Valence bonds for a Heisenberg magnet on a graph of six sites and eight bonds

Site i has spin sᵢ and spin vector Sᵢ (ħ = 1). Enclose the lowest level E₀ of total spin 0, for
  (a) H = 3S₁·S₂ + 2S₂·S₃ + 2S₂·S₄ + 2S₃·S₅ + 2S₃·S₆ + 2S₄·S₅ + 2S₄·S₆ + 2S₅·S₆, with all spins 1/2
  (b) H = 5S₁·S₂ + S₂·S₃ + S₂·S₄ + S₃·S₅ + S₃·S₆ + S₄·S₅ + S₄·S₆ + 2S₅·S₆, with all spins 1/2
  (c) H = S₁·S₂ + S₂·S₃ + S₂·S₄ + S₃·S₅ + S₃·S₆ + S₄·S₅ + S₄·S₆ + S₅·S₆, with all spins 1/2
  (d) H = S₁·S₂ + S₂·S₃ + S₂·S₄ − S₃·S₅ − S₃·S₆ − S₄·S₅ − S₄·S₆ + 3S₅·S₆, with all spins 1/2

(a) Let (i j) be the singlet ↑ᵢ↓ⱼ − ↓ᵢ↑ⱼ. A basis is a = (1 2)(3 4)(5 6), b = (1 6)(2 3)(4 5), c = (1 2)(3 6)(4 5), d = (1 4)(2 3)(5 6), e = (1 6)(2 5)(3 4). The operator Tᵢⱼ = ½ − 2Sᵢ·Sⱼ is 1 minus the swap, and crossed bonds reduce by (1 3)(2 4) = (1 2)(3 4) + (1 4)(2 3). It turns a, b, c, d, e into
  T₁₂: 2a, −c, 2c, −a, −a
  T₂₃: −d, 2b, −b, 2d, −b
  T₂₄: a + d, b + e, −a − b − d − e, a + d, b + e
  T₃₅: a + c, b + e, a + c, −a − b − c − e, b + e
  T₃₆: −c, −c, 2c, a + b + c + d + e, a + b + c + d + e
  T₄₅: −c, 2b, 2c, −b, −b
  T₄₆: a + c, b + d, a + c, b + d, −a − b − c − d
  T₅₆: 2a, −d, −a, 2d, −a
Here H = 17/4 + K/2 with K = −3T₁₂ − 2T₂₃ − 2T₂₄ − 2T₃₅ − 2T₃₆ − 2T₄₅ − 2T₄₆ − 2T₅₆, and
  Ka = −16a
  Kb = −14b + 5c − 4e
  Kc = 4b − 18c + 2d + 2e
  Kd = a − 14d
  Ke = 5a − 6e

The characteristic polynomial is x⁵ + 68x⁴ + 1788x³ + 22624x² + 136736x + 311808 = (x + 6)(x + 14)(x + 16)(x² + 32x + 232). The lowest root is −16 − 2√6 ≈ −20.8990. Hence E₀ = −15/4 − √6 ≈ −6.1995. The best single pairing, (1 2)(3 5)(4 6), has −21/4, so resonance supplies about 15% of E₀.

(b) Here H = 13/4 + K/2 with K = −5T₁₂ − T₂₃ − T₂₄ − T₃₅ − T₃₆ − T₄₅ − T₄₆ − 2T₅₆, and
  Ka = −17a
  Kb = −7b + 6c + d − 2e
  Kc = a + 2b − 16c + d + e
  Kd = 4a − 9d
  Ke = 7a − 3e

The characteristic polynomial is x⁵ + 52x⁴ + 998x³ + 8672x² + 33657x + 45900 = (x + 3)(x + 9)(x + 17)(x² + 23x + 100). The lowest root is −23/2 − √129/2 ≈ −17.1789. Hence E₀ = −5/2 − √129/4 ≈ −5.3395. The best single pairing, (1 2)(3 4)(5 6), has −21/4, so resonance supplies about 1.7% of E₀.

(c) Here H = 2 + K/2 with K = −T₁₂ − T₂₃ − T₂₄ − T₃₅ − T₃₆ − T₄₅ − T₄₆ − T₅₆, and
  Ka = −7a
  Kb = −7b + 2c − 2e
  Kc = 2b − 8c + d + e
  Kd = −7d
  Ke = 2a − 3e

The characteristic polynomial is x⁵ + 32x⁴ + 398x³ + 2396x² + 6937x + 7644 = (x + 3)(x + 7)²(x² + 15x + 52). The lowest root is −15/2 − √17/2 ≈ −9.5616. Hence E₀ = −7/4 − √17/4 ≈ −2.7808. The best single pairing, (1 2)(3 6)(4 5), has −9/4, so resonance supplies about 19% of E₀.

(d) Here H = 1/2 + K/2 with K = −T₁₂ − T₂₃ − T₂₄ + T₃₅ + T₃₆ + T₄₅ + T₄₆ − 3T₅₆, and
  Ka = −7a
  Kb = b + 4d
  Kc = 6a + 2b + 4c + d + e
  Kd = −7d
  Ke = 4a + e

The characteristic polynomial is x⁵ + 8x⁴ − 26x³ − 172x² + 385x − 196 = (x − 4)(x − 1)²(x + 7)². The lowest root is −7. Hence E₀ = −3. The best single pairing, (1 3)(2 4)(5 6), has −3, and is exact.